A moment hierarchy for spins 1 on an 18-site fragment of the simple cubic lattice

All 18 sites have spin s = 1. H = Σ J Sᵢ·Sⱼ over 27 bonds:
J = 1 on 1–3, 1–6, 2–3, 2–7, 3–4, 3–8, 4–11, 5–6, 5–7, 6–8, 7–8, 7–10, 8–9, 8–11, 8–15, 9–12, 10–11, 11–12, 11–13, 11–16, 12–14, 12–17, 13–14, 13–18, 15–16, 16–17, 16–18
It has 3.9×10⁸ states and 8 site symmetries. Enclose its ground-state energy E₀.

Bounds are rounded outwards (lower ones down, upper ones up). Gaps and percentages come from the printed bounds.

Luttinger–Tisza. As a matrix, J + diag(μ) ⪰ 0 for μ = 2 on {1,2,4,5,9,10,14,15,17,18}, 4 on {3,7,12,16}, 3 on {6,13} and 6 on {8,11}. Then H + ½Σ μSᵢ² is a sum of squares, and E₀ ≥ −½Σ μ s(s+1) = −½(10×2×2 + 4×4×2 + 2×3×2 + 2×6×2) ≥ −54.000. With s² instead, unentangled states have ⟨H⟩ ≥ −27.000.

Or split H into solvable pieces and their symmetry images, and add up the minima. S(A) sums the spins on the sites A:
  0.5 S₈·S(3,6,7,9,11,15) ≥ −0.5×1×(6 + 1) = −3.5; likewise S₁₁·S(4,8,10,12,13,16)
  0.5 S₈·S(3,6,7,9,15) ≥ −0.5×1×(5 + 1) = −3; likewise S₁₁·S(4,10,12,13,16)
  S₃·S(1,2,4) ≥ −1×(3 + 1) = −4; likewise S₇·S(2,5,10), S₁₂·S(9,14,17) and S₁₆·S(15,17,18)
  S₆·S(1,5) ≥ −1×(2 + 1) = −3; likewise S₁₃·S(14,18)
Pairs in several pieces get their full J: 2×0.5 = 1 on 3–8, 4–11, 6–8, 8–11 (and pairs equivalent by symmetry). So E₀ ≥ −2×3.5 − 2×3 − 4×4 − 2×3 = −35. Luttinger–Tisza's optimum would make 0.5 S₈·S(3,6,7,9,11,15) ≈ −6.0, below its minimum.

Matrix-product states of spin 0 keeping 10, 30, 100 and 300 multiplets (5 s) certify E₀ ≤ −32.705, −32.791, −32.793 and −32.793. From below, minimize ⟨H⟩ over moments that obey ⟨O†O⟩ ≥ 0 for O in a growing span of operators, and two commutator conditions that any ground state meets. Quadratics are Sᵢ·Sⱼ, Sᵢ×Sⱼ and the symmetric traceless tensors SᵢᵃSⱼᵇ (also with i = j). Gaps are relative to the best trial energy, −32.793:
  the identity and the 18 spins, which is Luttinger–Tisza with the best μ (42 moments, <0.1 s): E₀ ≥ −54.000, gap 65%
  + quadratics on the 27 bonds (363 moments, <0.1 s): E₀ ≥ −33.991, gap 3.7%
  + quadratics on 77 pairs within distance 2 (1382 moments, 1 s): E₀ ≥ −33.029, gap 0.72%
  + quadratics on all 153 pairs (2199 moments, 6 s): E₀ ≥ −32.946, gap 0.47%
  + ⟨[H, Sᵢ·Sⱼ×Sₖ]⟩ = 0 (2199 moments, 6 s): E₀ ≥ −32.940, gap 0.45%
  + ⟨[O†, [H, O]]⟩ ≥ 0 (2199 moments, 15 s): E₀ ≥ −32.910, gap 0.36%
So −1.8284 ≤ E₀/18 ≤ −1.8218. Entanglement gains at least −27 + 32.793 = 5.793, and the enclosure's width, 0.117, is 2.0% of that.

The quadratics gain 21.054 in reaching −32.946. That bound falls to −34.352 (7% of the gain lost) without Sᵢ·Sⱼ, falls to −40.084 (34% of the gain lost) without Sᵢ×Sⱼ and barely changes without the tensors.

Uncertified mean ⟨Sᵢ·Sⱼ⟩ in the last relaxation (trial state in brackets), for 38 of the 153 pairs:
  distance 1: −1.253 (−1.246) on 4 pairs like 1–3, −1.382 (−1.371) on 4 pairs like 1–6, −1.276 (−1.270) on 4 pairs like 2–3, −1.258 (−1.256) on 4 pairs like 3–4, −1.051 (−1.056) on 4 pairs like 3–8, −1.221 (−1.209) on 4 pairs like 4–11, −1.056 (−1.064) on 2 pairs like 6–8
  distance 2: 0.916 (0.920) on 4 pairs like 1–2
  distance 3: −0.857 (−0.871) on 4 pairs like 1–7
  distance 4: 0.843 (0.855) on 4 pairs like 1–10
The pieces' gap of 6.7% arises as the trial state's unrounded correlations give 0.5 S₈·S(3,6,7,9,11,15) ≈ −3.32 against −3.5, 0.5 S₈·S(3,6,7,9,15) ≈ −2.80 against −3, S₃·S(1,2,4) ≈ −3.77 against −4 and S₆·S(1,5) ≈ −2.74 against −3.

With ⟨H⟩ at most the trial energy, quadratics and commutators certify that in any ground state ⟨Sᵢ·Sⱼ⟩, averaged over the 4 pairs like 3–8, is in [−1.095, −0.993], out of [−2, 1]. Likewise S(S+1) ≤ 1.7, so the total spin is 0. As no loop is frustrated, Lieb–Mattis agrees.